Two-electron density-matrix bounds for hydrogen sulfide (H₂S) with H1–S–H2 at 120°, (8e, 6o)

The model geometry is C2v, with these bond lengths in Å: each S–H 1.35. Angle: H1–S–H2 92°. From there the angle H1–S–H2 is set to 120°. H is the Coulomb Hamiltonian of 8 electrons in the 6 natural orbitals of a ¹A₁ CASSCF/cc-pVDZ solution, with 5 inner orbitals (3 a₁, 1 b₁, 1 b₂) kept full. This finite model is defined by its integrals in double precision, and its lower bounds say nothing about the continuum.

Orbitals (C2v labels; main atomic weights):
1 (b₁): S 3pπ
2 (a₁): on S; S 3s 83%, H 1s 11%
3 (a₁): σ(S–H); S 3p 69%, H 1s 30%
4 (b₂): σ(S–H); S 3p 51%, H 1s 47%
5 (a₁): σ*(S–H); H 1s 51%, S 3p 24%
6 (b₂): σ*(S–H); S 3p 48%, H 1s 48%

The determinant Φ with occupations |222200⟩ lies at −398.6744 hartree. E is H's lowest singlet eigenvalue, in millihartree (mEh) from there, and −E will be called the correlation energy. How closely does each positivity condition bound E, and what does it forbid?

Energy bounds are rounded outwards (lower ones down, upper ones up). The gaps and percentages that follow come from the printed numbers, and are rounded down where marked ≥.

⟨H⟩ is linear in the one- and two-electron density matrices (the moments), so its minimum under conditions that every state obeys is a lower bound, here certified in interval arithmetic. The minimizing moments are called the optimum. With annihilators a, occupations n = a†a and their total N, ⟨B†B⟩ ≥ 0 for any linear combination B of monomials aa (D), a†a† (Q) or a†a (G). For aaa (T1) or a†aa (T2), the three-electron terms cancel in ⟨B†B + BB†⟩ ≥ 0. The moments are spin-invariant, and obey the sum rules ⟨X(N − 8)⟩ = ⟨XS_z⟩ = 0 for X = 1 or a†a. So the 8 electrons form 10 singlet and 18 triplet pairs, and the 4 holes 3 and 3. The 135 distinct moments fill blocks of these sizes.
operators | A₁ | A₂ | B₁ | B₂
D, Q, spin 0 | 10 | 2 | 3 | 6
D, Q, spin 1 | 4 | 2 | 3 | 6
G, spin 0 | 14 | 4 | 6 | 12
G, spin 1 | 14 | 4 | 6 | 12
T1, spin 1/2 | 23 | 12 | 13 | 22
T1, spin 3/2 | 4 | 6 | 4 | 6
T2, spin 1/2 | 72 | 36 | 40 | 68
T2, spin 3/2 | 27 | 18 | 17 | 28

H couples Φ by V = 116 mEh to a function with occupations |221111⟩ that lies Δ = 1337 above it, so those two alone reach about Δ/2 − √(V² + Δ²/4) = −10. Full CI (37 ¹A₁ functions) gives a state Ψ with the leading weights |222200⟩ 0.972, |221111⟩ 0.0099, |222020⟩ 0.0044, |220220⟩ 0.0041, |222002⟩ 0.0035, |220202⟩ 0.0019 and occupations 1.998, 1.996, 1.976, 1.974, 0.031, 0.025. Ψ proves E ≤ −36.9137 and is numerically exact, so a lower bound's gap to that is its own slack. Among cheaper upper bounds, CISD (18 functions) gives −36.29 and CISDT (29 functions) gives −36.49.

In the ladder, Pauli caps each spin orbital at one electron. An eigenvalue is the least value of a condition's mean square over B with coefficients of norm 1, and the last column has those below −10⁻⁵ of the next two conditions, at each optimum.
conditions | E ≥ | gap | gap over −E | seconds | eigenvalues
D | −3962 | 3925.0863 | 10633% | 0.02 | Q −2.9, G −12
D+Pauli | −2023 | 1986.0863 | 5380% | 0.02 | Q −1.0, G −5.0
DQ | −62.9 | 25.9863 | 70% | 0.04 | G −0.11, T1 −0.048
DG | −49.48 | 12.5663 | 34% | 0.05 | Q −0.036, T1 −0.016
DQG | −38.459 | 1.5453 | 4.2% | 0.08 | T1 −0.0012, T2 −0.0026
DQG+T1 | −37.753 | 0.8393 | 2.3% | 0.1 | T2 −0.0014
DQG+T2 | −36.9204 | 0.0067 | 0.018% | 0.3 | –
DQG+T1+T2 | −36.9202 | 0.0065 | 0.018% | 0.4 | –

D alone lets orbital 4 [σ(S–H)] hold 3.87 electrons, and Pauli closes 49% of the D gap.

The D+Pauli optimum violates Q, for example on orbitals 2 [on S] and 6 [σ*(S–H)]. For B = a†₂↑a†₆↑, B†B = (1−n₂↑)(1−n₆↑) = 1 − n₂↑ − n₆↑ + n₂↑n₆↑ has the mean 0.001 in Ψ, but −0.641 in that optimum. In all, Q closes 99% of the D+Pauli gap. Imposing this inequality alone gives E ≥ −1939, or 4.3% of the gain from Q. All of Q on these 2 orbitals gives E ≥ −1938, or 4.3% of that gain.

The DQ optimum violates G, for example on orbitals 3, 4 [σ(S–H)]. Take B₁ = a†₄↑a₃↓ and B₂ = a†₃↑a₄↓.
rounded mean of | Ψ | DQ
B₁†B₁ = n₃↓(1−n₄↑) = n₃↓ − n₃↓n₄↑ | 0.008 | 0.002
B₂†B₂ = (1−n₃↑)n₄↓ = n₄↓ − n₃↑n₄↓ | 0.007 | −0.001
B₁†B₂ = a†₃↓a₄↑a†₃↑a₄↓ = −a†₃↑a†₃↓a₄↓a₄↑ | −0.007 | −0.015
The last column's −0.001 for B₂ is already impossible, and the cross term makes it worse. For B = B₁ + B₂, ⟨B†B⟩ = 0.002 − 0.001 − 2×0.015 = −0.029, against 0.001 in Ψ. In all, G closes 94% of the DQ gap. Imposing this 2×2 block alone gives E ≥ −58.1, or 20% of the gain from G. All of G on these 2 orbitals gives E ≥ −57.0, or 24% of that gain.

The DG optimum violates Q, for example on orbitals 1 [S 3pπ] and 3 [σ(S–H)]. Take B₁ = a†₃↑a†₃↓ and B₂ = a†₁↑a†₁↓.
rounded mean of | Ψ | DG
B₁†B₁ = (1−n₃↑)(1−n₃↓) = 1 − n₃↑ − n₃↓ + n₃↑n₃↓ | 0.006 | 0.004
B₂†B₂ = (1−n₁↑)(1−n₁↓) = 1 − n₁↑ − n₁↓ + n₁↑n₁↓ | 0.001 | 0.004
B₁†B₂ = a₃↓a₃↑a†₁↑a†₁↓ = a†₁↑a†₁↓a₃↓a₃↑ | 0.002 | −0.012
In the last column the cross term's size exceeds the Cauchy–Schwarz limit √(0.004×0.004) = 0.004. For B = B₁ + B₂, ⟨B†B⟩ = 0.004 + 0.004 − 2×0.012 = −0.016, against 0.011 in Ψ. In all, Q closes 88% of the DG gap. Imposing this 2×2 block alone gives E ≥ −49.29, or 1.7% of the gain from Q. All of Q on these 2 orbitals gives E ≥ −49.08, or 3.6% of that gain.

The DQG optimum violates T1, for example on orbitals 1 [S 3pπ], 3, 4 [σ(S–H)] and 5, 6 [σ*(S–H)]. Take B₁ = a₄↑a₁↓a₁↑, B₂ = a₅↓a₅↑a₄↑, B₃ = a₆↑a₅↓a₃↑ and B₄ = a₅↓a₄↑a₃↑, with {B₁†, B₃} = 0 (braces are anticommutators).
rounded mean of | Ψ | DQG
{B₁†, B₁} = n₁↑n₁↓n₄↑ + (1−n₁↑)(1−n₁↓)(1−n₄↑) = 1 − n₁↑ − n₁↓ − n₄↑ + n₁↑n₁↓ + n₁↑n₄↑ + n₁↓n₄↑ | 0.98604 | 0.98677
{B₂†, B₂} = n₄↑n₅↑n₅↓ + (1−n₄↑)(1−n₅↑)(1−n₅↓) | 0.00935 | 0.00971
{B₃†, B₃} = n₃↑n₅↓n₆↑ + (1−n₃↑)(1−n₅↓)(1−n₆↑) | 0.00383 | 0.00331
{B₄†, B₄} = n₃↑n₄↑n₅↓ + (1−n₃↑)(1−n₄↑)(1−n₅↓) | 0.00158 | 0.00091
{B₁†, B₂} = [n₄↑ + (1−n₄↑)]a†₁↑a†₁↓a₅↓a₅↑ = a†₁↑a†₁↓a₅↓a₅↑ | −0.02636 | −0.03184
{B₁†, B₄} = −[n₄↑ + (1−n₄↑)]a†₁↑a†₁↓a₅↓a₃↑ = −a†₁↑a†₁↓a₅↓a₃↑ | 0.00006 | −0.00006
{B₂†, B₃} = −[n₅↓ + (1−n₅↓)]a†₄↑a†₅↑a₆↑a₃↑ = −a†₄↑a†₅↑a₆↑a₃↑ | 0.00546 | 0.00533
{B₂†, B₄} = −[n₄↑n₅↓ − (1−n₄↑)(1−n₅↓)]a†₅↑a₃↑ = (1 − n₄↑ − n₅↓)a†₅↑a₃↑ | −0.00009 | 0.00013
{B₃†, B₄} = −[n₃↑n₅↓ − (1−n₃↑)(1−n₅↓)]a†₆↑a₄↑ = (1 − n₃↑ − n₅↓)a†₆↑a₄↑ | −0.00016 | −0.00054
For B = B₁ + 20B₂ − 33B₃ − 18B₄, the last column gives ⟨B†B + BB†⟩ = 0.98677 + 400×0.00971 + 1089×0.00331 + 324×0.00091 − 40×0.03184 + 36×0.00006 − 1320×0.00533 − 720×0.00013 − 1188×0.00054 = −0.27196, against 1.01979 in Ψ. In all, T1 closes 46% of the DQG gap. Imposing this 4×4 block alone gives E ≥ −38.452, or 1.0% of the gain from T1. All of T1 on these 5 orbitals gives E ≥ −38.336, or 17% of that gain.

The DQG optimum violates T2, for example on orbitals 3, 4 [σ(S–H)] and 5, 6 [σ*(S–H)]. Take B₁ = a†₆↓a₅↑a₄↓ and B₂ = a†₅↓a₅↑a₃↓.
rounded mean of | Ψ | DQG
{B₁†, B₁} = n₄↓n₅↑(1−n₆↓) + (1−n₄↓)(1−n₅↑)n₆↓ = n₆↓ + n₄↓n₅↑ − n₄↓n₆↓ − n₅↑n₆↓ | 0.0097 | 0.0090
{B₂†, B₂} = n₃↓n₅↑(1−n₅↓) + (1−n₃↓)(1−n₅↑)n₅↓ | 0.0041 | 0.0022
{B₁†, B₂} = −[n₅↑ + (1−n₅↑)]a†₄↓a†₅↓a₆↓a₃↓ = −a†₄↓a†₅↓a₆↓a₃↓ | 0.0055 | 0.0053
In the last column the cross term's size exceeds the Cauchy–Schwarz limit √(0.0090×0.0022) = 0.0044. For B = B₁ − 2B₂, ⟨B†B + BB†⟩ = 0.0090 + 4×0.0022 − 4×0.0053 = −0.0034, against 0.0041 in Ψ. In all, T2 closes 99.6% of the DQG gap. Imposing this 2×2 block alone gives E ≥ −38.431, or 1.8% of the gain from T2. All of T2 on these 4 orbitals gives E ≥ −38.014, or 29% of that gain.

The DQG+T1 optimum violates T2, for example on orbitals 1 [S 3pπ] and 3 [σ(S–H)]. For B = a†₁↓a₃↑a₁↑, {B†, B} = n₁↑(1−n₁↓)n₃↑ + (1−n₁↑)n₁↓(1−n₃↑) = n₁↓ − n₁↑n₁↓ + n₁↑n₃↑ − n₁↓n₃↑ has the rounded mean 0.0000 in Ψ, but −0.0004 in that optimum. In all, T2 closes 99.2% of the DQG+T1 gap. Imposing this inequality alone gives E ≥ −37.700, or 6.4% of the gain from T2. All of T2 on these 2 orbitals gives E ≥ −37.700, or 6.4% of that gain.

The optima's moments, here and above, are uncertified. In this selection, n with no arrow counts both spins, and S is an orbital's spin.
rounded mean of | Ψ | DQG+T1+T2 | DQG+T1 | DQG | DQ
n₁ | 1.998 | 1.998 | 1.997 | 1.998 | 1.998
n₂ | 1.996 | 1.996 | 1.995 | 1.995 | 1.990
n₃ | 1.976 | 1.976 | 1.975 | 1.975 | 1.964
n₄ | 1.974 | 1.974 | 1.974 | 1.974 | 1.958
n₅ | 0.031 | 0.031 | 0.032 | 0.032 | 0.046
n₆ | 0.025 | 0.025 | 0.026 | 0.028 | 0.044
a†₅↑a†₅↓a₄↓a₄↑ | −0.066 | −0.066 | −0.066 | −0.067 | −0.107
a†₅↑a†₅↓a₃↓a₃↑ | −0.064 | −0.064 | −0.064 | −0.067 | −0.083
a†₆↑a†₆↓a₄↓a₄↑ | −0.059 | −0.059 | −0.060 | −0.065 | −0.088
S₃·S₄ | −0.007 | −0.007 | −0.007 | −0.006 | −0.007
S₅·S₆ | −0.007 | −0.007 | −0.007 | −0.006 | −0.004

So −36.9202 ≤ E ≤ −36.9137. CISD provably holds at least 36.29/38.459 ≥ 94.3% of the correlation energy by DQG, and 36.29/36.9202 ≥ 98.2% by DQG+T1+T2.